Density-matrix bounds for phosphinoborane (H₂BPH₂) as the B–P bond stretches, (8e, 8o)

The model geometry is Cs, with these bond lengths in Å: B–P 1.86; B–H1, B–H2 1.20; P–H3, P–H4 1.41. Angles: H1–B–P 119°, H3–P–B 105°. Dihedrals: H1–B–P–H3 42°, H2–B–P–H3 −148°. From there B–P is set to r = 1.6, 1.86, 2.2, 2.7, 3.2, 3.7 and 4.7 Å, the pieces moving rigidly. At each point H is the Coulomb Hamiltonian of 8 electrons in the 8 natural orbitals of a ¹A′ CASSCF/cc-pVDZ solution, with 8 inner orbitals (6 a′, 2 a″) kept full. This finite model is defined by its integrals in double precision, and its lower bounds say nothing about the continuum.

Orbitals at 1.86 Å (Cs labels; main atomic weights; outer means beyond the valence shells):
1 (a′): σ(B–P, P–H); P 3s 57%, B 2p 17%
2 (a″): σ(P–H); H3/H4 1s 53%, P 3p 44%
3 (a′): σ(B–P, P–H); P 3p 50%, H3/H4 1s 32%
4 (a′): on P; P 3p 73%, B 2p 13%
5 (a′): σ*(B–P, P–H); B 2p 33%, H3/H4 1s 23%, P 3p 22%, non-valence 16%
6 (a″): σ*(P–H); P 3p 53%, H3/H4 1s 44%
7 (a′): partly outer
8 (a′): σ*(B–P, P–H); H3/H4 1s 29%, P 3p 20%, P 3s 18%, non-valence 15%

E(r) is H's lowest singlet eigenvalue, in millihartree (mEh) from −367.724 hartree. The correlation energy will mean its depth below the restricted Hartree–Fock solution of H that is reached from Φ, the closed-shell determinant of these orbitals with most weight in that state. How do the lower bounds hold up along this path, and do MP2 or coupled cluster fall below them?

Energy bounds are rounded outwards (lower ones down, upper ones up), and MP2, CCSD and CCSD(T) energies towards E. The bounds' gaps, and the percentages that follow, come from the printed numbers.

⟨H⟩ is linear in the one- and two-electron density matrices (the moments), so its minimum under conditions that every state obeys is a lower bound, here certified in interval arithmetic. The minimizing moments are called the optimum. With annihilators a, occupations n = a†a and their total N, ⟨B†B⟩ ≥ 0 for any linear combination B of monomials aa (D), a†a† (Q) or a†a (G). For aaa (T1) or a†aa (T2), the three-electron terms cancel in ⟨B†B + BB†⟩ ≥ 0. The moments are spin-invariant, and obey the sum rules ⟨X(N − 8)⟩ = ⟨XS_z⟩ = 0 for X = 1 or a†a.

Full CI gives the trial state Ψ (¹A′), which is numerically exact, so the gaps below are the lower bounds' own slack.
r | natural occupations | weight of Φ | correlation energy | E ≤
1.6 Å | 1.99 1.97 1.97 1.95 0.05 0.02 0.02 0.01 | 0.95 | 66.1 | −19.332
1.86 Å | 1.99 1.97 1.97 1.96 0.04 0.02 0.02 0.02 | 0.95 | 65.0 | −64.988
2.2 Å | 1.99 1.97 1.97 1.95 0.04 0.03 0.03 0.02 | 0.95 | 66.1 | −46.268
2.7 Å | 1.99 1.97 1.97 1.88 0.12 0.03 0.03 0.01 | 0.91 | 77.4 | 4.562
3.2 Å | 1.99 1.97 1.97 1.68 0.32 0.03 0.03 0.01 | 0.81 | 103 | 37.771
3.7 Å | 1.99 1.97 1.97 1.43 0.57 0.03 0.03 0.01 | 0.69 | 136 | 52.340
4.7 Å | 1.99 1.97 1.97 1.13 0.87 0.03 0.03 0.01 | 0.54 | 191 | 58.563

Lower bounds, with each gap as a share of the correlation energy:
r | DQ | DQG | DQG+T1 | DQG+T1+T2
1.6 Å | −186.8 (253%) | −34.77 (23%) | −23.49 (6.3%) | −19.565 (0.35%)
1.86 Å | −237.3 (265%) | −81.66 (26%) | −69.34 (6.7%) | −65.241 (0.39%)
2.2 Å | −223.7 (268%) | −63.38 (26%) | −50.96 (7.1%) | −46.534 (0.40%)
2.7 Å | −161.3 (214%) | −12.64 (22%) | −0.85 (7.0%) | 4.280 (0.36%)
3.2 Å | −114.1 (147%) | 18.73 (18%) | 31.68 (5.9%) | 37.451 (0.31%)
3.7 Å | −101.6 (113%) | 33.54 (14%) | 46.22 (4.5%) | 51.987 (0.26%)
4.7 Å | −97.7 (82%) | 40.44 (9.5%) | 52.64 (3.1%) | 58.199 (0.19%)
mean seconds | 0.2 | 0.3 | 0.7 | 4.9

Next is the DQG optimum, uncertified. An eigenvalue is the least value of a condition's mean square over B with coefficients of norm 1 (– if above −10⁻⁵).
r | DQG gap | largest difference from Ψ's occupations | T1 eigenvalue | T2 eigenvalue | gap closed by T1
1.6 Å | 15.438 | 0.0078 | −0.0089 | −0.012 | 73%
1.86 Å | 16.672 | 0.0096 | −0.010 | −0.014 | 74%
2.2 Å | 17.112 | 0.012 | −0.011 | −0.016 | 73%
2.7 Å | 17.202 | 0.013 | −0.011 | −0.014 | 69%
3.2 Å | 19.041 | 0.014 | −0.012 | −0.016 | 68%
3.7 Å | 18.80 | 0.014 | −0.012 | −0.016 | 67%
4.7 Å | 18.123 | 0.015 | −0.012 | −0.015 | 67%

At 1.86 Å, Ψ has the leading weights |22220000⟩ 0.949, |22202000⟩ 0.0093, |22111010⟩ 0.0062 (digits are occupations of that point's natural orbitals, in order). The DQG optimum violates T1, for example on orbitals 2 [σ(P–H)], 3 [σ(B–P, P–H)], 4 [on P], 5 [σ*(B–P, P–H)] and 6 [σ*(P–H)]. Take B₁ = a₆↑a₄↑a₃↑ and B₂ = a₅↑a₄↑a₂↑ (braces are anticommutators).
rounded mean of | Ψ | DQG
{B₁†, B₁} = n₃↑n₄↑n₆↑ + (1−n₃↑)(1−n₄↑)(1−n₆↑) = 1 − n₃↑ − n₄↑ − n₆↑ + n₃↑n₄↑ + n₃↑n₆↑ + n₄↑n₆↑ | 0.0098 | 0.0109
{B₂†, B₂} = n₂↑n₄↑n₅↑ + (1−n₂↑)(1−n₄↑)(1−n₅↑) | 0.0038 | 0.0004
{B₁†, B₂} = [n₄↑ + (1−n₄↑)]a†₃↑a†₆↑a₅↑a₂↑ = a†₃↑a†₆↑a₅↑a₂↑ | −0.0049 | −0.0060
In the last column the cross term's size exceeds the Cauchy–Schwarz limit √(0.0109×0.0004) = 0.0021. For B = B₁ + 2B₂, ⟨B†B + BB†⟩ = 0.0109 + 4×0.0004 − 4×0.0060 = −0.0115, against 0.0054 in Ψ. Alone, this 2×2 block gives E ≥ −81.54, closing 0.7% of the gap.

That optimum also violates T2, for example on orbitals 3 [σ(B–P, P–H)], 4 [on P], 5 [σ*(B–P, P–H)] and 7 [partly outer]. Take B₁ = a†₇↓a₇↑a₄↓ and B₂ = a†₅↑a₇↑a₃↑.
rounded mean of | Ψ | DQG
{B₁†, B₁} = n₄↓n₇↑(1−n₇↓) + (1−n₄↓)(1−n₇↑)n₇↓ = n₇↓ + n₄↓n₇↑ − n₄↓n₇↓ − n₇↑n₇↓ | 0.0062 | 0.0051
{B₂†, B₂} = n₃↑(1−n₅↑)n₇↑ + (1−n₃↑)n₅↑(1−n₇↑) | 0.0078 | 0.0016
{B₁†, B₂} = −[n₇↑ + (1−n₇↑)]a†₄↓a†₅↑a₇↓a₃↑ = −a†₄↓a†₅↑a₇↓a₃↑ | −0.0043 | −0.0052
In the last column the cross term's size exceeds the Cauchy–Schwarz limit √(0.0051×0.0016) = 0.0029. For B = B₁ + B₂, ⟨B†B + BB†⟩ = 0.0051 + 0.0016 − 2×0.0052 = −0.0037, against 0.0054 in Ψ. Alone, this 2×2 block gives E ≥ −81.55, closing 0.7% of the gap.

At 3.2 Å, where the DQG gap is largest in mEh, Ψ has the leading weights |22220000⟩ 0.812, |22202000⟩ 0.150, |21120110⟩ 0.0063. The DQG optimum violates T2, for example on orbitals 1 [σ(P–H)], 4 [σ(B–P)], 5 [σ*(B–P)] and 7 [σ*(P–H)]. Take B₁ = a†₇↓a₄↑a₁↑, B₂ = a†₁↓a₇↑a₄↑ and B₃ = a†₁↓a₅↑a₁↑.
rounded mean of | Ψ | DQG
{B₁†, B₁} = n₁↑n₄↑(1−n₇↓) + (1−n₁↑)(1−n₄↑)n₇↓ = n₇↓ + n₁↑n₄↑ − n₁↑n₇↓ − n₄↑n₇↓ | 0.8283 | 0.8333
{B₂†, B₂} = (1−n₁↓)n₄↑n₇↑ + n₁↓(1−n₄↑)(1−n₇↑) | 0.1553 | 0.1521
{B₃†, B₃} = n₁↑(1−n₁↓)n₅↑ + (1−n₁↑)n₁↓(1−n₅↑) | 0.0032 | 0.0019
{B₁†, B₂} = [n₄↑ + (1−n₄↑)]a†₁↑a†₁↓a₇↓a₇↑ = a†₁↑a†₁↓a₇↓a₇↑ | −0.0281 | −0.0255
{B₁†, B₃} = [n₁↑ + (1−n₁↑)]a†₁↓a†₄↑a₇↓a₅↑ = a†₁↓a†₄↑a₇↓a₅↑ | −0.0211 | −0.0412
{B₂†, B₃} = [(1−n₁↓) + n₁↓]a†₄↑a†₇↑a₅↑a₁↑ = a†₄↑a†₇↑a₅↑a₁↑ | 0.0098 | 0.0180
For B = B₁ − 2B₂ + 14B₃, the last column gives ⟨B†B + BB†⟩ = 0.8333 + 4×0.1521 + 196×0.0019 + 4×0.0255 − 28×0.0412 − 56×0.0180 = −0.2455, against 1.0495 in Ψ. Alone, this 3×3 block gives E ≥ 18.91, closing 0.9% of the gap.

That optimum also violates T1, for example on orbitals 2 [σ(P–H)], 6, 7 [σ*(P–H)] and 8 [outer P d]. Take B₁ = a₈↑a₆↑a₂↑ and B₂ = a₇↑a₆↑a₂↑.
rounded mean of | Ψ | DQG
{B₁†, B₁} = n₂↑n₆↑n₈↑ + (1−n₂↑)(1−n₆↑)(1−n₈↑) = 1 − n₂↑ − n₆↑ − n₈↑ + n₂↑n₆↑ + n₂↑n₈↑ + n₆↑n₈↑ | 0.0057 | 0.0044
{B₂†, B₂} = n₂↑n₆↑n₇↑ + (1−n₂↑)(1−n₆↑)(1−n₇↑) | 0.0012 | −0.0004
{B₁†, B₂} = [n₂↑n₆↑ − (1−n₂↑)(1−n₆↑)]a†₈↑a₇↑ = −(1 − n₂↑ − n₆↑)a†₈↑a₇↑ | −0.0018 | −0.0026
The last column's −0.0004 for B₂ is already impossible, and the cross term makes it worse. For B = B₁ + 2B₂, ⟨B†B + BB†⟩ = 0.0044 − 4×0.0004 − 4×0.0026 = −0.0076, against 0.0033 in Ψ. Alone, this 2×2 block gives E ≥ 18.81, closing 0.4% of the gap.

At 4.7 Å, Ψ has the leading weights |22220000⟩ 0.542, |22202000⟩ 0.418, |12211010⟩ 0.0046. The DQG optimum violates T2, for example on orbitals 2 [σ(P–H)], 7 [σ*(P–H)] and 8 [outer P d]. Take B₁ = a†₈↓a₇↑a₂↑ and B₂ = a†₈↓a₈↑a₂↑.
rounded mean of | Ψ | DQG
{B₁†, B₁} = n₂↑n₇↑(1−n₈↓) + (1−n₂↑)(1−n₇↑)n₈↓ = n₈↓ + n₂↑n₇↑ − n₂↑n₈↓ − n₇↑n₈↓ | 0.0079 | 0.0027
{B₂†, B₂} = n₂↑n₈↑(1−n₈↓) + (1−n₂↑)(1−n₈↑)n₈↓ | 0.0022 | 0.0017
{B₁†, B₂} = [n₂↑(1−n₈↓) − (1−n₂↑)n₈↓]a†₇↑a₈↑ = (n₂↑ − n₈↓)a†₇↑a₈↑ | 0.0016 | 0.0039
In the last column the cross term's size exceeds the Cauchy–Schwarz limit √(0.0027×0.0017) = 0.0021. For B = B₁ − B₂, ⟨B†B + BB†⟩ = 0.0027 + 0.0017 − 2×0.0039 = −0.0034, against 0.0069 in Ψ. Alone, this 2×2 block, the better of two tried, gives E ≥ 40.54, closing 0.6% of the gap.

MP2, CCSD (iterated from the CISD amplitudes) and CCSD(T) are floating-point values for the same H, on the restricted Hartree–Fock solution that Φ relaxes to. A value below a lower bound is marked with the first rung that shows it. A ? means that the printed bounds do not decide. Unmarked values lie above E.
r | HOMO–LUMO gap (hartree) | MP2 | CCSD | CCSD(T)
1.6 Å | 0.60 | −1.0 | −18.62 | −19.10
1.86 Å | 0.61 | −47.0 | −64.30 | −64.76
2.2 Å | 0.62 | −27.4 | −45.65 | −46.070
2.7 Å | 0.45 | 31.6 | 5.27 | 4.77
3.2 Å | 0.32 | 81.4 | 38.45 | 37.841
3.7 Å | 0.24 | 113.4 | 52.85 | 52.176 ?
4.7 Å | 0.15 | 128.1 | 58.78 | 58.16 < DQG+T1+T2
CCSD(T) is below this H's exact energy at 4.7 Å, by at least 58.199 − 58.16 = 0.039 mEh (0.020% of the correlation energy).

One point's lower bound and another's upper bound enclose E(4.7 Å) − E(1.86 Å), which the trial energies put at 123.551.
conditions | at least | at most | width over that
DQG | 40.44 − (−64.988) = 105.428 | 58.563 − (−81.66) = 140.223 | 28%
DQG+T1 | 52.64 − (−64.988) = 117.628 | 58.563 − (−69.34) = 127.903 | 8.3%
DQG+T1+T2 | 58.199 − (−64.988) = 123.187 | 58.563 − (−65.241) = 123.804 | 0.50%
DQG proves that 1.86 Å is the lowest of these points in this orbital space, whereas DQ cannot rule out 1.6 Å, 2.2 Å, 2.7 Å, 3.2 Å, 3.7 Å or 4.7 Å.